Spectral gap of a quantum graph with 13 vertices and 21 wires

The wires are BH, FM, HI of length 1; AK, DG, KL of length 2; AB, AD, BC, BD, BK, CF, EG, IJ, IL of length 3; CE, CG, EI, FH, JK, JL of length 4. The Hamiltonian is −d²/dx², with ψ continuous and outgoing slopes that add up to zero at each vertex, so λ₁ = 0. Bound the gap λ₂. Does an extra wire raise it or lower it?

Bounds are rounded outwards (lower ones down, upper ones up). Percentages and ratios come from the printed bounds.

Cutting FM disconnects the graph, so rearrangement compares it only with an interval of the same length 60 (Nicaise): λ₂ ≥ π²/3600 ≥ 0.00274.

From above, take ψ linear on each wire, with A = 3, B = 0, C = −9, D = −3, E = −8, F = −9, G = −8, H = 1, I = 4, J = 12, K = 8, L = 11, M = −9.

wire | ℓ | ∫ψ′² | ∫ψ | ∫ψ²
AB | 3 | 3 | 9/2 | 9
AD | 3 | 12 | 0 | 9
AK | 2 | 25/2 | 11 | 194/3
BC | 3 | 27 | −27/2 | 81
BD | 3 | 3 | −9/2 | 9
BH | 1 | 1 | 1/2 | 1/3
BK | 3 | 64/3 | 12 | 64
CE | 4 | 1/4 | −34 | 868/3
CF | 3 | 0 | −27 | 243
CG | 4 | 1/4 | −34 | 868/3
DG | 2 | 25/2 | −11 | 194/3
EG | 3 | 0 | −24 | 192
EI | 4 | 36 | −8 | 64
FH | 4 | 25 | −16 | 292/3
FM | 1 | 0 | −9 | 81
HI | 1 | 9 | 5/2 | 7
IJ | 3 | 64/3 | 24 | 208
IL | 3 | 49/3 | 45/2 | 181
JK | 4 | 4 | 40 | 1216/3
JL | 4 | 1/4 | 46 | 1588/3
KL | 2 | 9/2 | 19 | 182
all | 60 | 837/4 | 1 | 9211/3

With its mean removed, λ₂ ≤ (837/4)/(9211/3 − 1²/60) = 12555/184219 ≤ 0.06816.

On all such functions, ∫ψ′² − 0.066∫ψ² has the diagonal (0.9907, 2.047, 0.8587, 0.9907, 0.5913, 1.407, 0.8853, 2.118, 1.675, 0.5913, 1.341, 0.8853, 0.978) and the off-diagonals −1.011 for ℓ = 1, −0.522 for ℓ = 2, −0.3663 for ℓ = 3 and −0.294 for ℓ = 4. Of its pivots 0.991, 1.91, 0.788, 0.712, 0.480, 1.19, −0.275, 2.17, 1.78, 0.516, 1.05, 0.248, 0.054, one is negative, so these functions' gap exceeds 0.066. The rest of a general ψ vanishes at the vertices, adds its energy without a cross term, and costs at least π²/16. By Cauchy–Schwarz, 1/λ₂ ≤ 1/0.066 + 16/π², so λ₂ ≥ 0.05962. Dividing the wires into equal elements, the same two arguments give:

length | nodes | lower | upper | width/upper | time
1 | 52 | 0.06352 | 0.06394 | 0.66% | 3 ms
1/2 | 112 | 0.06357 | 0.06369 | 0.19% | 8 ms
1/4 | 232 | 0.063593 | 0.063620 | 0.042% | 40 ms
1/8 | 472 | 0.0635968 | 0.0636034 | 0.010% | 0.2 s

On a wire of length ℓ, a solution of energy k² is fixed by its end values, which allows an exact count. The number of levels below k² is Σ⌊kℓ/π⌋ plus the number of negative Gaussian pivots of the vertex matrix with diagonal Σ cot kℓ and off-diagonals −1/sin kℓ.

Here every kℓ is below π, so only the pivots count.

k | pivots, A to M | count
0.25218 | 3.93, 7.58, 3.10, 2.82, 1.86, 4.70, −1.26, 8.30, 6.85, 2.01, 4.03, 0.782, 0.00055 | 1
0.25219 | 3.93, 7.58, 3.10, 2.82, 1.86, 4.70, −1.26, 8.30, 6.85, 2.01, 4.03, 0.781, −0.00030 | 2

The count alone gives 0.0635947 ≤ λ₂ ≤ 0.0635998, and its lower bound is 23 times the first one. The elements' best lower bound is sharper, so in all 0.0635968 ≤ λ₂ ≤ 0.0635998.

An extra wire adds both a connection and some length. The same count is repeated for four of the 78 pairs of vertices, starting where the trial ψ differs most.

added | ℓ | trial ψ at its vertices | new λ₂ ≥ | new λ₂ ≤ | change of midpoint
CJ | 1 | −9, 12 | 0.11164 | 0.11165 | +76%
CJ | 3 | −9, 12 | 0.091463 | 0.091465 | +44%
CJ | 8 | −9, 12 | 0.071743 | 0.071744 | +13%
AM | 1 | 3, −9 | 0.069183 | 0.069184 | +8.8%
AM | 3 | 3, −9 | 0.067905 | 0.067907 | +6.8%
AM | 8 | 3, −9 | 0.063296 | 0.063297 | −0.47%
BK | 1 | 0, 8 | 0.071475 | 0.071477 | +12%
BK | 3 | 0, 8 | 0.066670 | 0.066671 | +4.8%
BK | 8 | 0, 8 | 0.061014 | 0.061015 | −4.1%
BH | 1 | 0, 1 | 0.063644 | 0.063645 | +0.07%
BH | 3 | 0, 1 | 0.063607 | 0.063608 | +0.01%
BH | 8 | 0, 1 | 0.063536 | 0.063537 | −0.1%

Among these, the largest rise is 76%, for CJ of length 1, and the largest fall is 4.1%, for BK of length 8.